Diffusion coefficient of a lattice gas whose particles have two internal states

Each site of an infinite chain is empty (0) or holds one particle, in state X or Y. Strings of adjacent sites change at these rates:
X0 ⇌ 0X: 2 both ways
XY ⇌ YX: 2 both ways
X0 ⇌ 0Y: 1/2 forward, 3/2 back
0X ⇌ Y0: 1/2 forward, 3/2 back
In equilibrium the sites are independent, and 0, X, Y have probabilities 1/5, 3/5, 1/5. Particles are conserved, so there is no gap: if nothing else is conserved, hydrodynamics predicts that a wave of small wave number k relaxes at the rate Dk². Bound the Green–Kubo coefficient D.

Bounds are rounded outwards (lower ones down, upper ones up). Percentages come from the printed bounds, and the one after “at least” is rounded down.

The density is 4/5, and the particle number's variance per site is χ = 4/25. By the Varadhan–Spohn formula, Dχ is the infimum of ΣPc(d + δG)². The sum is over the forward moves, of probability P, rate c and particle displacement d, and δG is the change in any weighted count G of local patterns. G = 0 gives Dχ ≤ (3/25)(2) + (3/25)(1/2) + (3/25)(1/2) = 9/25, so D ≤ 9/4.

Upper bounds. Let N count a pattern, with * for any site. Scaling one count optimally removes b²/A, where b = ΣPc·d·δG and A = ΣPc·δG². For G = N(XY) − N(YX), the flux Pc splits by (d, δG), apart from (0, 0), as (−1, −1): 3/625, (−1, 0): 33/1250, (−1, 1): 18/625, (0, −2): 6/625, (0, −1): 48/625, (1, −1): 18/625, (1, 0): 9/50, (1, 1): 51/625, (1, 2): 6/625. The distinct gains from a pattern of up to 3 sites that contains no 0, alone or less its mirror image:
G | b | A | D ≤
N(XY) | 3/125 | 117/625 | 2.231
N(XXY) | 9/625 | 0.1250 | 2.240
N(XYY) | 3/625 | 0.07661 | 2.249
N(XY) − N(YX) | 6/125 | 186/625 | 2.202
N(XXY) − N(YXX) | 18/625 | 0.1763 | 2.221
N(XYY) − N(YYX) | 6/625 | 906/15625 | 2.241
Together, N(XY) − N(YX) and N(X*Y) − N(Y*X) have A = [[186,−114], [−114,252]]/625 and b = (6/125, 0). The weights −A⁻¹b = (−210/941, −95/941) remove b·A⁻¹b, and give D ≤ 2.184.

Lower bounds. Take other reversible rates a, of either sign, on the same moves, such that forward minus backward rates in a window equal h(window less its last site) − h(window less its first). Then ΣPa·δG = 0 for every G, and Cauchy–Schwarz gives Dχ ≥ (ΣPad)²/Σ(Pa²/c).
With each rule padded to 2 sites, take a = 8 for X0→0X, 2 for XY→YX, 3 for X0→0Y, −3 for 0X→Y0. Then h = 11[X] + 9[Y], where brackets test a pattern. So Dχ ≥ (42/25)²/(42/5), and D ≥ 21/10.
With each rule padded to 4 sites, take a = 12 for 0X00→00X0, 11 for 0X0X→00XX, 11 for 0X0Y→00XY, 11 for XX00→X0X0, 10 for XX0X→X0XX, 10 for XX0Y→X0XY, 11 for YX00→Y0X0, 10 for YX0X→Y0XX, 10 for YX0Y→Y0XY, 2 for 0XY0→0YX0, 2 for 0XYX→0YXX, 2 for 0XYY→0YXY, 2 for XXY0→XYX0, 2 for XXYX→XYXX, 2 for XXYY→XYXY, 2 for YXY0→YYX0, 2 for YXYX→YYXX, 2 for YXYY→YYXY, 3 for 0X00→00Y0, 4 for 0X0X→00YX, 4 for 0X0Y→00YY, 3 for XX00→X0Y0, 4 for XX0X→X0YX, 4 for XX0Y→X0YY, 3 for YX00→Y0Y0, 4 for YX0X→Y0YX, 4 for YX0Y→Y0YY, −3 for 00X0→0Y00, −3 for 00XX→0Y0X, −3 for 00XY→0Y0Y, −4 for X0X0→XY00, −4 for X0XX→XY0X, −4 for X0XY→XY0Y, −4 for Y0X0→YY00, −4 for Y0XX→YY0X, −4 for Y0XY→YY0Y. Then h = 15[*X*] − [*XX] − [*XY] + 9[*Y*] + 3[*YX] + 3[*YY] − [XX*] + [XXX] + [XXY] + 3[XY*] − 3[XYX] − 3[XYY] − [YX*] + [YXX] + [YXY] + 3[YY*] − 3[YYX] − 3[YYY]. So Dχ ≥ (54/25)²/(8598/625), and D ≥ 2.119.

Optimizing over all patterns, or all such rates, within a window:
sites | independent choices of a | D ≥ | D ≤ | seconds
2 | 2 | 2.100 | 2.202 | <0.01
3 | 2 | 2.100 | 2.182 | 0.01
4 | 8 | 2.124 | 2.172 | 0.2
5 | 16 | 2.127 | 2.167 | 0.8
6 | 54 | 2.138 | – | 0.5

So 2.138 ≤ D ≤ 2.167, a width of 1.3% of the upper bound. The uncorrelated estimate G = 0 is too high by at least 3.8%. With the same rates at other densities (a on 5 sites, G on 4):
density | bound from G = 0 | D ≥ | D ≤
4/13 | 2.250 | 2.227 | 2.231
4/7 | 2.250 | 2.191 | 2.206
12/13 | 2.250 | 2.063 | 2.144
36/37 | 2.250 | 2.025 | 2.130